Searching for the best lower bound from a fixed number of operators: 6 electrons in 5 orbitals of formamidine with its H4–N1–C–N3 dihedral at 180°

Formamidine (CH₄N₂, SMILES NC=N, with its heavy atoms numbered from the left), turned about its N1–C bond so that the dihedral H4–N1–C–N3 is 180° (from 8°). Bond lengths in Å: C–N3 1.26; N1–H4 1.01. We keep 6 electrons in 5 localized RHF/6-31G* orbitals, and freeze the other 18. Filled in the mean field: 1 = σ(N1–H4), 2 = p(N1), 3 = π(C–N3). Empty: 4 = π*(C–N3), 5 = σ*(N1–H4).

Let a_p and b_p remove an up and a down electron from orbital p, and E_pq = a_p†a_q + b_p†b_q. Then H = Σ h_pq E_pq + ½ Σ (pq|rs) (E_pq E_rs − δ_qr E_ps) is defined by these rounded integrals, with h_pq = h_qp and (pq|rs) = (qp|rs) = (rs|pq). Any others are set to zero. That can drop small repulsion integrals, apart from their mean field, which we add to h. With that and the rounding, this H is only a model of the active space. Energies are in millihartree.
h11 = −3077, h22 = −2617, h33 = −1902, h44 = −1735, h55 = −1982, h12 = −36, h13 = −2, h15 = −344, h23 = −93, h24 = 178, h25 = −10, h34 = −141, h45 = 2
(11|11) = 774, (11|22) = 536, (11|33) = 214, (11|44) = 285, (11|55) = 685, (22|22) = 612, (22|33) = 264, (22|44) = 343, (22|55) = 493, (33|33) = 525, (33|44) = 484, (33|55) = 206, (44|44) = 516, (44|55) = 270, (55|55) = 672
(12|12) = 45, (14|14) = 6, (15|15) = 169, (23|23) = 9, (24|24) = 50, (25|25) = 22, (34|34) = 135, (45|45) = 4
(11|12) = 3, (11|14) = 2, (11|15) = 56, (11|23) = 4, (11|24) = −92, (11|25) = 7, (11|34) = 47, (22|12) = 12, (22|14) = −3, (22|15) = 128, (22|23) = 10, (22|24) = −94, (22|25) = 4, (22|34) = 54, (22|45) = −2, (33|12) = −2, (33|15) = 28, (33|23) = −9, (33|24) = 58, (33|25) = −3, (33|34) = −58, (44|15) = 49, (44|23) = 9, (44|24) = 45, (44|25) = −2, (44|34) = 15, (55|12) = 2, (55|15) = 10, (55|23) = 4, (55|24) = −82, (55|25) = 6, (55|34) = 42
(12|13) = −3, (12|14) = −16, (12|15) = 3, (12|24) = −5, (12|25) = 26, (12|45) = −11, (14|25) = −10, (14|45) = 4, (15|24) = −34, (15|34) = 9, (23|24) = 4, (23|34) = 33, (24|25) = −2, (24|34) = −4, (25|45) = −9

E₀ is the lowest energy of this finite-basis H for 6 electrons with total spin 0. ⟨H⟩ is linear in the moments γ_pq = ⟨E_pq⟩ and Γ(pq|rs) = ⟨E_pq E_rs⟩ − δ_qr γ_ps, the spin-free one- and two-electron reduced density matrices (RDMs). As H is real, we can take the state to be real, with γ_pq = γ_qp and Γ(pq|rs) = Γ(rs|pq) = Γ(qp|sr). Minimizing ⟨H⟩ over all values of the moments that meet a chosen set of necessary conditions is a semidefinite program, and gives a lower bound (the variational 2-RDM method, or bootstrap).

Our operators are the excitations E_pq, the triplet excitations M_pq = √6 b_p†a_q, the singlet pairs S_pq = b_q a_p + b_p a_q, the triplet pairs T_pq = √6 a_q a_p, the hole pairs S† and T†, and c_p = √2 a_p and c†. The square roots only clear fractions. Averaging a state over all directions of its spin leaves γ and Γ unchanged, so we always do so, for trial states too. Then γ and Γ determine the averages of our operators' products. Normal ordering gives
⟨E_pq†E_rs⟩ = δ_pr γ_qs + Γ(qp|rs)
⟨M_pq†M_rs⟩ = 3δ_pr γ_qs − Γ(qp|rs) − 2Γ(qs|rp)
⟨S_pq†S_rs⟩ = Γ(pr|qs) + Γ(ps|qr)
⟨T_pq†T_rs⟩ = Γ(pr|qs) − Γ(ps|qr)
For holes, add 2δ_pq w_rs + 2δ_rs w_pq − δ_ps w_rq − δ_rq w_ps to each Γ(pq|rs), where w = δ − γ.

The N-representability conditions that we impose are:
- Sum rules, two for the number of electrons and one for the total spin: Σ γ_pp = 6, Σ_r Γ(pq|rr) = 5γ_pq and Σ_r Γ(pr|rq) = −γ_pq.
- Box bounds: 0 ≤ γ_pp ≤ 2, 0 ≤ Γ(pp|qq) ≤ 4, and any other γ is within ±1 and Γ within ±2.
- ⟨A†A⟩ ≥ 0 for each single operator A above.
- The square O†O has ⟨O†O⟩ ≥ 0 for every real combination O of the operators in a chosen basis, so that their moment matrix ⟨A†B⟩ is positive semidefinite. It has a block for each type of operator, and the constant 1 counts as type E. Complete blocks give the P (S, T), Q (S†, T†) and G (E, M) conditions.

This H is small enough to diagonalize, so we do that first. To make a trial state, we take the main kets of the exact lowest state, and optimize and round their amplitudes. This trial state, which we don't normalize, gives an upper bound. In its kets, pq creates the singlet pair a_p†b_q† + a_q†b_p†, and pp creates a_p†b_p†.
ψ = 200|11 22 33⟩ − 33|11 22 44⟩ − 17|22 33 55⟩ − 7|11 33 44⟩ + 5|11 22 34⟩ − 4|11 23 44⟩ + 3|22 44 55⟩ − 2|11 33 55⟩ − 2|12 33 45⟩ + 2|15 24 33⟩ − |15 22 34⟩
Its energy is U ≈ −9373.879, and its correlation energy, counted from its first ket, is 41. The orbitals hold 1.98, 2.00, 1.95, 0.06 and 0.02 electrons, each rounded separately. By the gap we mean U minus the lower bound, and by a gain or loss a rise or fall of the lower bound. We also solve with complete blocks beforehand, and use that bound and E₀ to judge our progress and decide when to stop.

We start with the operators that act only within orbitals {1, 5}, {2} or {3, 4}:
Complete blocks: c, c†
Block E: 1, E11, E15, E22, E33, E34, E43, E44, E51, E55
Block M: M11, M15, M22, M33, M34, M43, M44, M51, M55
Block S: S11, S15, S22, S33, S34, S44, S55
Block S†: S11†, S15†, S22†, S33†, S34†, S44†, S55†
Block T: T15, T34
Block T†: T15†, T34†
The bound is then −11927.

We may add 15 operators, and want the smallest gap. We first choose them greedily. At each step we look for single operators or small groups that would rule out the current minimizer, and shortlist them, mainly by cheap estimates that use ψ. We try each candidate by solving again, and keep the one that raises the bound most per operator. Those that we show or work through are picked afterwards: the winner, and a sample that favours large gains and violations. Choices are made before rounding, and ties or very near ties are broken arbitrarily. Gains, losses and computed bounds follow from the rounded gaps, so a very small gain or loss shows as zero. Moments, matrix entries, weights and other diagnostics are each rounded from unrounded values, so they can disagree in the last digits, or show as zero when small. Numbers are computed in floating point unless they are called proved. Proved bounds are rounded outwards, and the windows between them come from the printed numbers, as do percentages. By the minimizer we mean the optimal moments, taken near their analytic centre if they aren't unique.

In tables, O combines the new operators, and perhaps some already in the basis, so that its square has a negative average at the minimizer.

Steps 1 to 3, showing only what we keep:
step | gap | add | O | ⟨O†O⟩ | in ψ | gain
1 | 2553 | E24 | E24 − 0.7 E22 + 0.7 E33 | −6.0 | 0.06 | 1556
2 | 997 | E32 | E32 + E34 | −4.6 | 0.11 | 394
3 | 603 | S24† | S15† − S24† | −7.9 | <0.01 | 198

The dual solution is a certificate: it writes ⟨H⟩ as the bound plus nonnegative terms, such as weighted squares. A term's slack is its value in ψ, so the slacks add up to the gap and show where the bound, or ψ, falls short. In a tight certificate, an operator's square can therefore have a large weight only if the operator nearly annihilates ψ. A certificate's split into squares isn't unique, so squares that we quote in different places can come from different splits.

Step 4. The gap is 405. We try 49 candidates, and show 8.
The off-diagonal moments that lower the minimizer's energy most, relative to ψ, are Γ(12|41) = 2 (0.00 in ψ; coefficient −32 in ⟨H⟩, counting every term with this moment), Γ(12|22) = −2 (0.00 in ψ; coefficient 24 in ⟨H⟩) and Γ(12|54) = 2 (0.00 in ψ; coefficient −22 in ⟨H⟩).
add | O | ⟨O†O⟩ | in ψ | gain
E12 | E12 + 0.7 E15 − 0.7 E24 | −5.5 | 0.03 | 110
E31 | E31 − E32 | −2.6 | 0.11 | 0
M21 | M21 − M22 | −12 | <0.1 | 84
M24 | M11 + M24 | −8.1 | 0.01 | 114
M25 | M11 − M25 | −12 | <0.1 | 46
M54 | M22 + M54 | −12 | 0.2 | 12
S12† | S12† + S22† | −8.1 | 0.01 | 96
S45† | S22† − 0.8 S45† | −5.2 | 1.2 | 27
We keep M24, which moves an electron from π*(C–N3) to p(N1) and flips its spin. Since M24 puts an electron into the nearly full p(N1), it nearly annihilates ψ, and its square averages to only 0.010 there. The new certificate has M24 in the square of M24 + 0.39 M34 − 0.19 M33 + 0.09 M15 + …, with weight 62, and its cross terms with M24 supply all of the coefficient −22 of Γ(12|45) in ⟨H⟩.

Step 5. The gap is 291.3. We try 47 candidates, and show 8.
(a) The minimizer has Γ(25|53) = −2 (0.00 in ψ; coefficient 0 in ⟨H⟩), γ33 = 1.94, γ55 = 0.02, Γ(22|33) = 3.81, Γ(23|32) = −1.91, Γ(23|55) = 0.00 and Γ(55|55) = 0.02. For O = M23 − M55,
⟨O†O⟩ = [3γ33 − 2Γ(22|33) − Γ(23|32)] + [3γ55 − 3Γ(55|55)] + 2[Γ(23|55) + 2Γ(25|53)] = 0.11 + 0.00 − 8.00 = −7.89, against 0.02 in ψ.
Adding M23 would constrain Γ(25|53), whose box-bound term has slack 12. It gains 12.8.
(b) The minimizer has Γ(12|42) = 2 (0.00 in ψ; coefficient −10 in ⟨H⟩) and Γ(12|51) = −2 (0.00 in ψ; coefficient 6 in ⟨H⟩). For A = E12, B = E15 and C = E24,
⟨A†A⟩ = γ22 + Γ(12|21) = 0.01
⟨A†B⟩ = γ25 + Γ(12|51) = −2, ⟨B†B⟩ = γ55 + Γ(15|51) = 0.02
⟨A†C⟩ = Γ(12|42) = 2, ⟨B†C⟩ = Γ(15|42) = −0.03, ⟨C†C⟩ = γ44 + Γ(24|42) = 0.05
So O = A + 0.7B − 0.7C has ⟨O†O⟩ = −5.5, against 0.03 in ψ.
Adding E12 would constrain Γ(12|22), Γ(12|42), Γ(12|33), Γ(12|15) and 3 more, whose box-bound terms have slack 40 + 20 + 16 + 12 + 17 = 105. It gains 109.3.
(c) The minimizer has Γ(12|22) = −2 (0.00 in ψ; coefficient 24 in ⟨H⟩), γ11 = 1.98, γ12 = 0.02, γ22 = 1.97, Γ(11|22) = 3.91, Γ(12|21) = −1.96 and Γ(22|22) = 1.96. For O = M21 − M22,
⟨O†O⟩ = [3γ11 − 2Γ(11|22) − Γ(12|21)] + [3γ22 − 3Γ(22|22)] − 2[3γ12 − 3Γ(12|22)] = 0.08 + 0.03 − 12.12 = −12.01, against less than 0.1 in ψ.
Adding M21 would constrain Γ(12|22), Γ(12|24), Γ(11|25), Γ(12|33) and 5 more, whose box-bound terms have slack 40 + 20 + 19 + 16 + 41 = 136. It gains 101.0.
Gains from other candidates: E52 → 76.0; M12 → 105.2; S25 → 34.6; S12† → 94.8; S35† → 0.0.
We keep E12, which moves an electron from p(N1) to σ(N1–H4). Since E12 puts an electron into the nearly full σ(N1–H4), it nearly annihilates ψ, and its square averages to only 0.016 there. The new certificate has E12 in the square of E12 − 0.48 E33 − 0.17 E24 + 1.56 + …, with weight 29, and its cross terms with E12 supply all of the coefficient −10 of Γ(12|42) in ⟨H⟩.

Step 6. The gap is 182.0. We try 48 candidates, and show 8.
Terms with most slack, taking at most one from each block: 14(2 − Γ(25|33)) has 28; 12(2 − Γ(25|44)) has 24; 10(2 − Γ(12|24)) has 20.
(a) The minimizer has Γ(12|24) = 2 (0.00 in ψ; coefficient −10 in ⟨H⟩) and Γ(14|22) = 2 (0.00 in ψ; coefficient −6 in ⟨H⟩). For A = S12† and B = S24†,
⟨A†A⟩ = 2 − γ11 − γ22 + Γ(11|22) + Γ(12|21) = 0
⟨A†B⟩ = −γ14 + Γ(12|24) + Γ(14|22) = 4.02, ⟨B†B⟩ = 2 − γ22 − γ44 + Γ(22|44) + Γ(24|42) = 0.02
So O = A − B has ⟨O†O⟩ = −8.0, against less than 0.01 in ψ.
Adding S12† would constrain Γ(12|24), Γ(11|25) and Γ(14|22), whose box-bound terms have slack 20 + 12 + 12 = 44. It gains 37.5.
(b) The minimizer has Γ(12|54) = 2 (0.00 in ψ; coefficient −22 in ⟨H⟩), Γ(14|52) = −2.00 (0.00 in ψ; coefficient −20 in ⟨H⟩), Γ(11|55) = 0.01, Γ(15|51) = 0.00, Γ(22|44) = 0.13 and Γ(24|42) = −0.05. For O = T15 − T24,
⟨O†O⟩ = [Γ(11|55) − Γ(15|51)] + [Γ(22|44) − Γ(24|42)] − 2[Γ(12|54) − Γ(14|52)] = 0.01 + 0.18 − 8.00 = −7.81, against 0.17 in ψ.
Adding T24 would constrain Γ(12|54), whose box-bound term has slack 4. It gains 3.9.
(c) The minimizer has Γ(25|55) = −2 (0.00 in ψ; coefficient 12 in ⟨H⟩), γ55 = 0.02, Γ(25|52) = −0.02 and Γ(55|55) = 0.02. For O = E25 + E55,
⟨O†O⟩ = [γ55 + Γ(25|52)] + [γ55 + Γ(55|55)] + 2Γ(25|55) = 0.00 + 0.04 − 4.00 = −3.96, against 0.03 in ψ.
Adding E25 would constrain Γ(25|33), Γ(25|44), Γ(11|25), Γ(24|52) and Γ(25|55), whose box-bound terms have slack 28 + 24 + 12 + 8 + 8 = 80. It gains 82.1.
Gains from other candidates: E52 → 77.8; M25 → 81.6; M52 → 72.1; S24 and S45 → 19.5; S25 → 23.4.
We keep E25, which moves an electron from σ*(N1–H4) to p(N1).

Step 7. The gap is 99.9. We try 50 candidates, and show 13.
Terms with most slack: 10(2 − Γ(12|24)) has 20; 6.0(2 − Γ(12|13)) has 12.
(a) The minimizer has Γ(12|24) = 2 (0.00 in ψ; coefficient −10 in ⟨H⟩), Γ(14|22) = 2 (0.00 in ψ; coefficient −6 in ⟨H⟩), Γ(11|22) = 3.90, Γ(12|21) = −1.95, Γ(22|44) = 0.13 and Γ(24|42) = −0.05. For O = S24 − 0.8 S12,
⟨O†O⟩ = [Γ(22|44) + Γ(24|42)] + 0.64[Γ(11|22) + Γ(12|21)] − 1.6[Γ(12|24) + Γ(14|22)] = 0.08 + 1.25 − 6.40 = −5.07, against 1.3 in ψ.
Adding S12 and S24 would constrain Γ(12|24), Γ(14|22) and Γ(12|54), whose box-bound terms have slack 20 + 12 + 4 = 36. They gain 22.4, and separately they gain 0.0 and 0.7.
(b) The minimizer has γ22 = 1.97, γ44 = 0.09, Γ(11|44) = 0.16, Γ(14|41) = −0.08 and Γ(22|22) = 1.96. For O = M14 + M22,
⟨O†O⟩ = [3γ44 − 2Γ(11|44) − Γ(14|41)] + [3γ22 − 3Γ(22|22)] − 2[2Γ(12|24) + Γ(14|22)] = 0.03 + 0.03 − 12.00 = −11.94, against less than 0.1 in ψ.
Adding M14 would constrain Γ(12|24), Γ(14|22) and Γ(11|14), whose box-bound terms have slack 20 + 12 + 8 = 40. It gains 37.5.
Gains from other candidates: E14 → 23.2; E35 → 12.0; E41 → 18.2; E42 → 35.6; E52 → 7.9; M41 → 35.6; S12, S13 and S24 → 22.7; S23 → 4.3; S12† → 23.5; T14† → 0.0; T24† → 4.3.
We keep M14, which moves an electron from π*(C–N3) to σ(N1–H4) and flips its spin. The new certificate has M14 in the square of M22 + 0.82 M14 − 0.27 M11, with weight 3.0, and its cross terms with M14 supply all of the coefficient −10 of Γ(12|24) in ⟨H⟩.

Step 8. The gap is 62.4. We try 47 candidates, and show 10.
Terms with most slack: 6.0(2 − Γ(12|13)) has 12; 6.0(2 + Γ(25|53)) has 12; 4.0(2 − Γ(22|45)) has 8.
(a) The minimizer has Γ(25|53) = −2 (0.00 in ψ; coefficient 0 in ⟨H⟩), γ33 = 1.94, γ55 = 0.02, Γ(22|33) = 3.82, Γ(23|32) = −1.91, Γ(23|55) = −0.01 and Γ(55|55) = 0.02. For O = M23 − M55,
⟨O†O⟩ = [3γ33 − 2Γ(22|33) − Γ(23|32)] + [3γ55 − 3Γ(55|55)] + 2[Γ(23|55) + 2Γ(25|53)] = 0.09 + 0.00 − 8.02 = −7.93, against 0.02 in ψ.
Adding M23 would constrain Γ(25|53), whose box-bound term has slack 12. It gains 12.7.
(b) The minimizer has Γ(24|25) = 2 (0.00 in ψ; coefficient −4 in ⟨H⟩), γ22 = 1.97, Γ(24|42) = −0.05 and Γ(25|52) = −0.02. For O = E25 − 0.6 E42,
⟨O†O⟩ = [γ55 + Γ(25|52)] + 0.36[γ22 + Γ(24|42)] − 1.2Γ(24|25) = 0.00 + 0.69 − 2.40 = −1.71, against 0.70 in ψ.
Adding E42 would constrain Γ(24|25), whose box-bound term has slack 8. It gains 18.3.
Gains from other candidates: E13 → 11.9; M21 → 2.7; M25, M42 and M52 → 24.6; M32 → 11.9; S23† → 12.9; T13† → 0.2; T24† → 4.3; T35† → 0.0.
We keep E42, which moves an electron from p(N1) to π*(C–N3).

Steps 9 to 15, showing only what we keep:
step | gap | add | O | ⟨O†O⟩ | in ψ | gain
9 | 44.1 | S23† | S11† − S23† | −8.0 | 0.03 | 12.7
10 | 31.4 | M25 | M24 + M25 | −8.2 | 0.01 | 12.4
11 | 19.01 | E35 | E25 + E35 | −4.0 | <0.01 | 11.96
12 | 7.05 | M42 | M15 − 0.9 M24 − 0.2 M51 + 0.1 M42 | −0.069 | 0.090 | 2.24
13 | 4.81 | E21 | E21 + E24 | −0.60 | 0.010 | 1.28
14 | 3.53 | E45 | E45 − 0.6 E21 − 0.3 E44 | −0.036 | 0.020 | 0.57
15 | 2.961 | E54 | E25 − 0.5 E54 | −0.026 | 0.015 | 0.307

With 15 operators added, the bound is −9376.533 and the gap is 2.654.

Later choices can make earlier ones redundant, so we next try swaps. We take out each of the added operators in turn, try up to 20 likely others in its place, and list the best of them. For up to seven rounds we make the best swap, unless it gains very little. After the first round, a table may show only the best swap and a random sample of the others.

Swap 1. The gap is 2.654.
Slack in each block or other part of the certificate, leaving out any that rounds to zero: single operators 0.13, E 1.36, M 0.32, S 0.36, S† 0.32, T† 0.06, c† 0.10.
Terms with most slack: the square of E15 − 0.55 E24 − 0.47 E33 + 0.63 + … with weight 219 has 0.5; the square of S44 + 0.51 S55 − 0.26 S34 + 0.17 S33 + … with weight 36 has 0.26.
take out | gap without it | put in | gap then
E12 | 3.57 | M12 | 2.751
E21 | 4.60 | M21 | 3.39
E24 | 21.68 | T23† | 11.85
E25 | 15.66 | M23 | 3.56
E32 | 2.735 | S23 | 2.347
E35 | 14.68 | M23 | 2.617
E42 | 9.99 | T24† | 9.02
E45 | 3.43 | S23 | 3.17
E54 | 2.961 | S24 | 2.675
M14 | 23.47 | E14 | 2.543
M24 | 4.82 | M23 | 3.57
M25 | 2.802 | E23 | 2.460
M42 | 4.00 | E41 | 3.56
S23† | 15.04 | E13 | 3.04
S24† | 77.1 | E14 | 12.91
Without E32, the minimizer has Γ(24|34) = 0.064 (0.038 in ψ; coefficient −8 in ⟨H⟩) and Γ(24|24) = −0.093 (−0.067 in ψ; coefficient 50 in ⟨H⟩). For A = S44, B = S33, C = S23 and D = S22,
⟨A†A⟩ = 2Γ(44|44) = 0.1155
⟨A†B⟩ = 2Γ(34|34) = −0.643, ⟨B†B⟩ = 2Γ(33|33) = 3.88
⟨A†C⟩ = 2Γ(24|34) = 0.129, ⟨B†C⟩ = 2Γ(23|33) = 0.01, ⟨C†C⟩ = Γ(22|33) + Γ(23|32) = 1.94
⟨A†D⟩ = 2Γ(24|24) = −0.186, ⟨B†D⟩ = 2Γ(23|23) = 0.03, ⟨C†D⟩ = 2Γ(22|23) = 0.02, ⟨D†D⟩ = 2Γ(22|22) = 3.98
So O = A + 0.17B − 0.07C + 0.05D has ⟨O†O⟩ = −0.0081, against 0.0036 in ψ.
We swap E32 for S23.

Swap 2. The gap is 2.347.
take out | gap without it | put in | gap then
E12 | 3.22 | M12 | 2.472
E21 | 4.37 | M21 | 3.16
M14 | 23.16 | E14 | 2.201
M25 | 2.480 | T24† | 2.169
S23 | 2.735 | E52 | 2.548
Without M25, the minimizer has Γ(12|54) = 0.008 (0.001 in ψ; coefficient −22 in ⟨H⟩) and Γ(14|52) = −0.007 (0.000 in ψ; coefficient −20 in ⟨H⟩). For A = T15† and B = T24†,
⟨A†A⟩ = 6 − 3γ11 − 3γ55 + Γ(11|55) − Γ(15|51) = 0
⟨A†B⟩ = Γ(12|54) − Γ(14|52) = 0.015, ⟨B†B⟩ = 6 − 3γ22 − 3γ44 + Γ(22|44) − Γ(24|42) = 0
So O = A − B has ⟨O†O⟩ = −0.030, against 0.0006 in ψ.
We swap M25 for T24†.

Swap 3. The gap is 2.169.
take out | gap without it | put in | gap then
E25 | 94.7 | M25 | 15.06
E42 | 16.24 | M52 | 8.07
E45 | 3.18 | E52 | 2.912
E54 | 2.549 | S24 | 2.194
M14 | 23.03 | E14 | 2.095
Without M14, the minimizer has Γ(11|14) = −2 (0.00 in ψ; coefficient 4 in ⟨H⟩) and Γ(14|22) = 2 (0.00 in ψ; coefficient −6 in ⟨H⟩). For A = E14, B = E11 and C = E22,
⟨A†A⟩ = γ44 + Γ(14|41) = 0
⟨A†B⟩ = γ14 + Γ(11|14) = −2.15, ⟨B†B⟩ = γ11 + Γ(11|11) = 3.96
⟨A†C⟩ = Γ(14|22) = 2, ⟨B†C⟩ = Γ(11|22) = 3.95, ⟨C†C⟩ = γ22 + Γ(22|22) = 3.98
So O = A + 0.7B − 0.7C has ⟨O†O⟩ = −5.8, against 0.02 in ψ.
We swap M14 for E14.

Swap 4. The gap is 2.095.
take out | gap without it | put in | gap then
E25 | 94.3 | M25 | 14.66
E35 | 14.09 | E13 | 2.129
E45 | 3.22 | E52 | 2.876
E54 | 2.238 | E52 | 1.996
S23† | 36.5 | M23 | 10.24
Without E54, the minimizer has Γ(24|25) = 0.055 (0.00 in ψ; coefficient −4 in ⟨H⟩), Γ(25|25) = −0.062 (−0.02 in ψ; coefficient 22 in ⟨H⟩), Γ(25|52) = −0.0179 (−0.0156 in ψ; coefficient 22 in ⟨H⟩), γ22 = 1.99, γ55 = 0.0196, Γ(24|42) = −0.05 and Γ(24|52) = 0.00. For O = E25 − 0.03 E42 + 0.03 E52,
⟨O†O⟩ = [γ55 + Γ(25|52)] + 0.0009[γ22 + Γ(24|42)] + 0.0009[γ22 + Γ(25|52)] − 0.06Γ(24|25) + 0.06Γ(25|25) − 0.0018Γ(24|52) = 0.00170 + 0.00175 + 0.00177 − 0.00330 − 0.00372 + 0.00000 = −0.00180, against 0.0026 in ψ.
We swap E54 for E52.

Swap 5. The gap is 1.996.
take out | gap without it | put in | gap then
E12 | 3.64 | M12 | 2.320
E14 | 23.56 | M14 | 2.370
E21 | 5.75 | M21 | 3.22
E24 | 19.73 | T23† | 10.81
E25 | 16.77 | E31 | 4.84
E35 | 13.99 | E13 | 2.057
E42 | 7.93 | S24 | 7.62
E45 | 11.28 | E54 | 2.876
E52 | 2.238 | M21 | 2.076
M24 | 3.36 | S24 | 2.888
M42 | 2.831 | E54 | 2.626
S23 | 2.549 | E54 | 2.369
S23† | 36.4 | M23 | 10.06
S24† | 136.4 | M23 | 4.13
T24† | 2.202 | E54 | 2.069
These swaps would gain very little, if anything, so we stop.

A greedy search favours the blocks that it has already opened. So for each block that lacks more than 5 operators at the start, we also try filling it first, and using the others only once it stops gaining. In both stages we undo any last steps that gain little per operator. These are the operators picked, with the gap after each:
Block E first: E24 → 997; E32 → 603; E12 → 492; E25 → 411; E41 → 294.0; E54 → 205.8; E21 → 118.0; E14 → 71.4; E13 → 49.0; E23 → 27.22; E42 → 8.18; E35 → 6.45; E45 → 5.91; E52 → 5.57; E31 → 5.28.
Block M first: M42 → 1591; M32 → 1139; M24 → 975; M23 → 755; M12 → 634; M54 → 508; M25 → 412; M41 → 245.2; M14 → 148.0; M45 → 53.7; M13 and M21 → 29.08; M52 → 24.71; M31 → 23.62; M35 → 22.96.
Block S first: S24 → 1726; S23 → 1309; S12 → 1237; S45 → 1152; S25 → 1096; S14 → 897; E24 → 192.1; M12 → 125.5; S23† → 68.5; S24† → 49.9; M14 → 39.9; M23 → 31.0; M25 → 22.02; M13 → 14.45; E42 → 8.70.
Block S† first: S24† → 1695; S23† → 1154; S12† → 1059; S45† → 970; S25† → 896; S14† → 747; E24 → 83.4; E21 → 35.5; E31 → 24.63; E42 → 16.35; E54 → 8.60; M24 → 4.78; E25 → 3.44; S13† → 2.991; S35† → 2.590.
Block T first: we find no operator or small group in it that is worth adding.
Block T† first: T23† → 2413; E24 → 817; S24† → 482; M24 → 367; E12 → 257.4; S23† → 169.2; E25 → 87.0; M14 → 49.5; E42 → 31.4; M25 → 19.03; E35 → 7.07; M42 → 4.94; E21 → 3.61; E45 → 3.04; S23 → 2.715.
We also try a beam search, with a tighter shortlist. It extends each basis by only its most promising candidates, and keeps the best four such bases of each size, counting those with equal gaps as one. It picks these, with the gap after each: E24 → 997; S24† → 654; M24 → 367; E12 → 257.4; S23† → 169.2; E25 → 87.0; M14 → 49.5; E42 → 31.5; E45 → 19.22; E35 → 7.28; E21 → 4.69; M42 → 3.17; S23 → 2.831; E54 → 2.480; T24† → 2.169.

We can also work downwards, by completing blocks and then repeatedly dropping the new operators that the certificate needs least, until few enough are left:
blocks completed | new operators | gap with them all | left after pruning | gap
all | 64 | 1.096 | E12, E21, E24, E31, E42, E45, M23, M24, M32, M42, S23, S12†, S23†, S24†, S45† | 54.9
We also try completing block E or block M, but even that doesn't beat the greedy choice, so we don't prune them.

The best choice that we kept is E12, E14, E21, E24, E25, E35, E42, E45, E52, M24, M42, S23, S23†, S24† and T24†, with a gap of 1.996 against the greedy 2.654. It has 11 operators in common with the greedy choice.

Completing every block, which gives all of P, Q and G, would leave a gap of 1.096. Adding the T1 and T2 conditions as well, ⟨O†O + OO†⟩ ≥ 0 for every cubic O, would leave 0.331.

The sum-of-squares certificate for the conditions that we chose, rounded to rational numbers and verified in exact arithmetic, proves E₀ ≥ −9375.876. These are some of its main squares:
weight | operator | slack
511 | E15 − 0.17 E33 − 0.13 E44 + 0.56 + … | 0.26
141 | E24 − 0.46 E11 − 0.43 E55 + 0.3 E44 + … | 0.20
91 | S44 − 0.2 S34 + 0.17 S33 + 0.17 S15 + … | 0.13
84 | S33† + 0.24 S24† + 0.17 S44† + 0.03 S23† + … | 0.01
80 | M15 − 0.33 M24 − 0.22 M22 − 0.18 M44 + … | 0.05
47 | S11† − 0.65 S24† + 0.51 S22† + 0.18 S15† + … | 0.11
The sum E33 + E44 counts the electrons in π(C–N3) and π*(C–N3) together, and that number fluctuates much less than its parts: its variance is 0.0066 in ψ, against 0.10 for E33 alone.
The sum E11 + E55 counts the electrons in σ(N1–H4) and σ*(N1–H4) together, and that number fluctuates much less than its parts: its variance is 0.00038 in ψ, against 0.030 for E11 alone.
To see why S44 and S33 go together, note that S44|11 22 44⟩ = S33|11 22 33⟩. These kets have amplitudes −33 and 200 in ψ, so they cancel in S44 + 0.17 S33. Its square averages to 0.0082 in ψ, against 0.11 for S44 alone.

With the trial state, we have proved −9375.876 ≤ E₀ ≤ −9373.879, a window of 1.997, or 4.9% of ψ's correlation energy. Our earlier diagonalization gave E₀ ≈ −9374.207, so the lower bound is off by 1.669 and the upper by 0.328.